A wire network of five cells at flux 1/2 per square

· · · 1 2
3 3 3 3 ·
4 5 3 3 ·

Equal digits mark the unit squares of one cell, and thin wires follow the cells' outlines. With f = 1/2 flux quanta per square, bound the lowest eigenvalue λ of (−i d/ds − a)², where a is the vector potential along a wire and junctions are Kirchhoff. In a superconductor, λ sets the Little–Parks shift of Tc.

Bounds are rounded outwards (lower ones down, upper ones up). Percentages come from the printed bounds.

From the picture's lower left corner, the junctions are at A(4, 3), B(3, 2), C(4, 2), D(0, 1), E(1, 1), F(1, 0), G(2, 0). A ring of length P whose flux is δ from an integer costs at least (2πδ/P)². Share out each wire's kinetic energy among rings:

cells enclosed | wires | P | flux | level | share | share×level ≥
1 | AB AC BC | 4 | 1/2 | π²/16 | 1/6 | 0.1028
2 | AC AC′ | 4 | 1/2 | π²/16 | 1/6 | 0.1028
4 | DE DF EF | 4 | 1/2 | π²/16 | 1/6 | 0.1028
5 | EF EG FG | 4 | 1/2 | π²/16 | 1/6 | 0.1028
1, 3 | AB AC BD CG DE EG | 14 | 7/2 | π²/196 | 1/6 | 0.0083
3, 5 | BC BD CG DE EF FG | 12 | 7/2 | π²/144 | 2/3 | 0.0456
1, 3, 4, 5 | AB AC BD CG DF FG | 14 | 9/2 | π²/196 | 1/6 | 0.0083

No wire's shares may exceed 1 in all, and each wire collects share×level from every ring through it. The phase θ is for later.

wire | cells beside it | ℓ | θ = 2πf∫x dy | share used | cost per probability
AB | 1 | 2 | −3π | 1/2 | 0.1028 + 0.0083 + 0.0083 = 0.1194
AC | 1, 2 | 1 | −4π | 2/3 | 0.1028 + 0.1028 + 0.0083 + 0.0083 = 0.2222
AC′ | 2 | 3 | −5π | 1/6 | 0.1028
BC | 1, 3 | 1 | 0 | 5/6 | 0.1028 + 0.0456 = 0.1484
BD | 3 | 4 | 0 | 1 | 0.0083 + 0.0456 + 0.0083 = 0.0622
CG | 3 | 4 | −8π | 1 | 0.0083 + 0.0456 + 0.0083 = 0.0622
DE | 3, 4 | 1 | 0 | 1 | 0.1028 + 0.0083 + 0.0456 = 0.1567
DF | 4 | 2 | 0 | 1/3 | 0.1028 + 0.0083 = 0.1111
EF | 4, 5 | 1 | −π | 1 | 0.1028 + 0.1028 + 0.0456 = 0.2512
EG | 3, 5 | 2 | −2π | 1/3 | 0.1028 + 0.0083 = 0.1111
FG | 5 | 1 | 0 | 1 | 0.1028 + 0.0456 + 0.0083 = 0.1567

The cheapest wire bounds the whole, so λ ≥ 0.0622, set by BD and CG. From above, London's trial state has constant modulus. If its phase winds (0, 1, 3, 0, 1) times around the cells, its loop currents 2πj obey Kirchhoff's equations, with lengths as resistances and winding − flux as the source:

4j₁ − j₂ − j₃ = −1/2
−j₁ + 4j₂ = 1 − 1/2
−j₁ + 12j₃ − j₄ − 2j₅ = 3 − 3
−j₃ + 4j₄ − j₅ = −1/2
−2j₃ − j₄ + 4j₅ = 1 − 1/2

Thus j = (−1, 1, 0, −1, 1)/10, and Σj×(right side) = 1/5. Times 4π², over the total length 22, this gives λ ≤ 0.3589. The windings (0, 1, 3, 1, 0) give the next-lowest value, 0.3660.

Solving on each wire gives an exact count. The levels below k² number Σ⌊kℓ/π⌋ plus the negative pivots of the Hermitian matrix with diagonal Σ cot kℓ and off-diagonals −Σexp(iθ)/sin kℓ.

Here every kℓ is below π, so only the pivots count.

k | pivots, A to G | count
0.4393 | 3.22, 2.24, 2.31, 2.01, 2.34, 3.95, 0.00075 | 0
0.4394 | 3.21, 2.24, 2.31, 2.01, 2.33, 3.95, −0.0044 | 1

The count gives 0.192984 ≤ λ ≤ 0.193073. The rings reach 32% of that upper bound, and London's exceeds it by 86%.

The three methods at this and other fields:

flux f | rings' bound, best shares | λ | London's bound | windings
1/16 | 0.0221 | 0.0450 to 0.0451 | 0.0466 | (0, 0, 0, 0, 0)
1/8 | 0.0151 | 0.0376 to 0.0377 | 0.0387 | (0, 0, 1, 0, 0)
3/16 | 0.0563 | 0.103 to 0.104 | 0.110 | (0, 0, 1, 0, 0)
1/4 | 0.0604 | 0.136 to 0.137 | 0.155 | (0, 0, 2, 0, 0)
3/8 | 0.0365 | 0.202 to 0.203 | 0.348 | (0, 0, 3, 0, 0)
1/2 | 0.0649 | 0.192984 to 0.193073 | 0.359 | (0, 1, 3, 0, 1)